Lattice gas on the trellis lattice, with a hard core, V₂′, V₃ and V₄

The infinite trellis lattice has sites (0,0), (0,1), repeated with periods (2,0) and (1,2), with metric R² = x² + 3y². Each site has an occupation n = 0 or 1, and H = Σ V nᵢnⱼ, counting each pair once, with couplings labelled by symmetry class. No two particles may form a pair of class 1 or 2.

class | R² | example | pairs per site
1 | 3 | (0,0) to (0,1) | 1/2
2 | 4 | (1,−1) to (0,0) | 1
2′ | 4 | (0,0) to (2,0) | 1
3 | 7 | (0,0) to (2,1) | 1
4 | 12 | (3,−1) to (0,0) | 1

Bound the least energy per site E₀ at each density θ from 0 to close packing, for (V₂′, V₃, V₄) = (6, 3, 1), (8, 3, −1), (3, 1, −1) and (12, −2, 5).

With spatial averages θ = ⟨n⟩ and P = ⟨nᵢnⱼ⟩, the energy per site is E = V₂′P₂′ + V₃P₃ + V₄P₄. An inequality that holds in every state of a small cluster can be averaged over all the cluster's symmetry images. That makes it a linear constraint on these moments in any configuration, periodic or not. Below, a, b, c, … are the values on a cluster's sites, in order, and brackets give the classes of their pairs. Coexisting domains of two structures attain the chord between their points (θ, E). Kanamori's method proves a chord to be E₀ by writing E minus the chord as a sum of nonnegative terms.

For (6, 3, 1), E = 6P₂′ + 3P₃ + P₄. A search of periodic cells suggests these structures, with moments (θ, P₂′, P₃, P₄):
I: the empty lattice; (0, 0, 0, 0); E = 0
II: particles only where 2x − y ≡ 3 mod 8 (4-site cell); (1/4, 0, 0, 0); E = 0
III: particles only where 2x − y ≡ 0, 1 mod 6 (6-site cell); (1/3, 0, 1/6, 1/3); E = 5/6
IV: particles only where y ≡ 0 mod 2 (2-site cell); (1/2, 1/2, 0, 0); E = 3

Chord I–II is exact, as E = 6P₂′ + 3P₃ + P₄ ≥ 0.
On the rhombus a (−1,−1), b (1,−1), c (0,0), d (2,0) [ac, bc, bd excluded; ab, cd in class 2′; ad in 4], the integer N = a+b+c+d has ⟨N⟩ = 4θ and ⟨N²⟩ = 4θ + 4P₂′ + 2P₄, so (N−1)(N−2) ≥ 0 gives L₁ = 1 − 4θ + 2P₂′ + P₄ ≥ 0.
On the rectangle a (0,0), b (2,0), c (0,1), d (2,1) [ac, bd excluded; ab, cd in 2′; ad, bc in 3], N = a+b+c+d has ⟨N⟩ = 4θ and ⟨N²⟩ = 4θ + 4P₂′ + 4P₃, so (N−1)(N−2) ≥ 0 gives L₂ = 1 − 4θ + 2P₂′ + 2P₃ ≥ 0.
Chord II–III is exact, as E − (10θ − 5/2) = L₁ + (3/2)L₂ + P₂′ ≥ 0.
On (1,−1), (−2,0), (0,0) [ac excluded; bc in 2′; ab in 4], (a−b+c)(a−b+c−1) ≥ 0 gives L₃ = θ − P₂′ − P₄ ≥ 0.
Chord III–IV is exact, as E − (13θ − 7/2) = 2L₁ + (3/2)L₂ + L₃ ≥ 0.
Also 1/2 − θ = (1/2)L₁ + L₃ + (1/2)P₄, so IV is close-packed.

So at chemical potential μ the ground state has θ = 1/4 for 0 < μ < 10 and θ = 1/3 for 10 < μ < 13. A linear program at fixed θ also bounds E₀, starting from the range that the one-site moment leaves each term alone (Fréchet's inequalities). The table gives its bound at the θ of II, III and IV as larger clusters are admitted, and the worst gap there, relative to |E| = 3 of IV.

θ | 1/4 | 1/3 | 1/2 | gap
each term alone (Fréchet) | 0 | 0 | 0 | 100%
plus L on ≤ 3 sites | 0 | 0 | 0 | 100%
plus L on ≤ 4 sites | 0 | 5/6 | 3 | 0

For (8, 3, −1), E = 8P₂′ + 3P₃ − P₄. The candidates are:
I: θ = 0, E = 0
V: particles only where x + 3y ≡ 0 mod 6 (12-site cell); (1/6, 0, 0, 1/6); E = −1/6
VI: particles only where 2x − y ≡ 0, 7 mod 16 (8-site cell); (1/4, 0, 0, 1/8); E = −1/8
III: θ = 1/3, E = 1/6
IV: θ = 1/2, E = 4

Chord I–V is exact, as E + θ = L₃ + 9P₂′ + 3P₃ ≥ 0.
On a (−2,0), b (0,0), c (2,0), d (−2,1), e (0,1), f (2,1), g (1,2), add these lines, whose means follow the arrows:
  2g + d − (a + b + c + e + f) → −2θ
  ab + bc + ef → 3P₂′
  3bd + ae + bf + ce → 6P₃
  −4dg → −4P₄
  2cg − 2bg → 0, in a further class 5, with R² = 13
  ac − df → 0, in a further class 6, with R² = 16
  af − cd → 0, in a further class 7, with R² = 19
Over 39 allowed states the least sum is −1, so L₄ = 1 − 2θ + 3P₂′ + 6P₃ − 4P₄ ≥ 0.
Chord V–VI is exact, as E − ((1/2)θ − 1/4) = (1/4)L₄ + (29/4)P₂′ + (3/2)P₃ ≥ 0.
Chord VI–III is exact, as E − ((7/2)θ − 1) = (3/4)L₂ + (1/4)L₄ + (23/4)P₂′ ≥ 0.
Chord III–IV is exact, as E − (23θ − 15/2) = 6L₁ + (3/2)L₂ + 7L₃ ≥ 0.
So θ = 1/6 for −1 < μ < 1/2, θ = 1/4 for 1/2 < μ < 7/2 and θ = 1/3 for 7/2 < μ < 23. At θ = 1/2 the linear program's bound, with Fréchet's inequalities always kept, drops from 4 to 1 without L₁ and 9/4 without L₃. No other single L matters there.

For (3, 1, −1), E = 3P₂′ + P₃ − P₄. The candidates are:
I: θ = 0, E = 0
V: θ = 1/6, E = −1/6
III: θ = 1/3, E = −1/6
IV: θ = 1/2, E = 3/2

Chord I–V is exact, as E + θ = L₃ + 4P₂′ + P₃ ≥ 0.
Chord V–III is exact, as E + 1/6 = (1/3)L₃ + (1/6)L₄ + (17/6)P₂′ ≥ 0.
Chord III–IV is exact, as E − (10θ − 7/2) = 3L₁ + (1/2)L₂ + 4L₃ ≥ 0.
So θ = 1/6 for −1 < μ < 0 and θ = 1/3 for 0 < μ < 10. At θ = 1/2 the linear program's bound drops from 3/2 to 0 without L₁ and 1/2 without L₃. No other single L matters there.

For (12, −2, 5), E = 12P₂′ − 2P₃ + 5P₄. The candidates are:
I: θ = 0, E = 0
VII: particles only at (0,0), (2,1), with periods (4,0), (2,4) (8-site cell); (1/4, 0, 1/4, 0); E = −1/2
III: θ = 1/3, E = 4/3
VIII: particles only where 2x − 7y ≡ 0, 1, 4, 17, 20, 21 mod 32 (16-site cell); (3/8, 1/8, 3/16, 1/4); E = 19/8
IX: particles only where 12x + y ≡ 0, 2, 5, 9, 10, 15, 16, 20, 23, 25, 26, 29 mod 30 (30-site cell); (2/5, 1/5, 1/6, 1/5); E = 46/15
IV: θ = 1/2, E = 6

On (0,0), (2,0), (0,1) [ac excluded; ab in 2′; bc in 3], (a−b+c)(a−b+c−1) ≥ 0 gives L₅ = θ − P₂′ − P₃ ≥ 0.
Chord I–VII is exact, as E + 2θ = 2L₅ + 14P₂′ + 5P₄ ≥ 0.
On a (0,0), b (0,1), c (2,1), d (−1,2), e (1,2) [ab, bd, be, ce excluded; bc in 2′; ac in 3; cd in 4; ad, ae in 5], L₆ = ⟨a(1−c)(1−e) + ad(1−c) + c(1−a)(1−b)(1−d)⟩ = 2θ − P₂′ − 2P₃ − P₄ ≥ 0.
Chord VII–III is exact, as E − (22θ − 6) = 6L₁ + L₆ + P₂′ ≥ 0.
Chord III–VIII is exact, as E − (25θ − 7) = 7L₁ + L₃ + L₆ ≥ 0.
On a (−1,−1), b (1,−1), c (−2,0), d (0,0), e (2,0), f (−2,1), g (0,1), k (2,1), l (−1,2), m (1,2), o (3,2), add:
  2(g + k) + d + e + f + m → 8θ
  −(fg + lm + mo) − 2(de + gk) → −7P₂′
  −(cg + df) − 2(dk + eg) → −6P₃
  −(ae + fm + go + kl) → −4P₄
  eo − bk → 0, in class 5
  lo − fk → 0, in class 6
Over 197 allowed states the least sum is 0, so L₇ = 8θ − 7P₂′ − 6P₃ − 4P₄ ≥ 0.
Chord VIII–IX is exact, as E − ((83/3)θ − 8) = 8L₁ + (5/3)L₃ + (1/3)L₇ ≥ 0.
On a (−1,−1), b (1,−1), c (3,−1), d (−2,0), e (0,0), f (2,0), g (4,0), k (−2,1), l (0,1), m (2,1), o (4,1), p (−1,2), r (1,2), s (3,2), t (1,3), add:
  9(l + m) + 5(d + g) + 2b + p + s → 32θ
  −(pr + rs) − 2(ab + bc + kl + mo) − 5(de + fg) − 10lm → −30P₂′
  −(pt + st) − 5(dl + gm) − 6(em + fl) → −24P₃
  −2(ls + mp) − 5(bd + bg) → −14P₄
  bl + bm − (lt + mt) → 0, in class 5
  2ac − (km + lo) → 0, in class 6
  2(kt + ot) − 2(am + cl) → 0, in a further class 8, with R² = 21
Over 1,219 allowed states the least sum is 0, so L₈ = 16θ − 15P₂′ − 12P₃ − 7P₄ ≥ 0.
Chord IX–IV is not proved: E − ((88/3)θ − 235/27) = (235/27)L₁ + (86/27)L₃ + (10/9)L₅ + (2/27)L₈ ≥ 0 falls 1/27 short, at moments (4/9, 1/3, 1/9, 1/9) for which no structure was found.
So θ = 1/4 for −2 < μ < 22, θ = 1/3 for 22 < μ < 25 and θ = 3/8 for 25 < μ < 83/3. This leaves out the structures next to an unproved chord. At θ = 1/2 the linear program's bound drops from 6 to −1 without L₁, 64/11 without L₃ and 71/12 without L₅. No other single L matters there.

The searches whose results were kept took 1 s.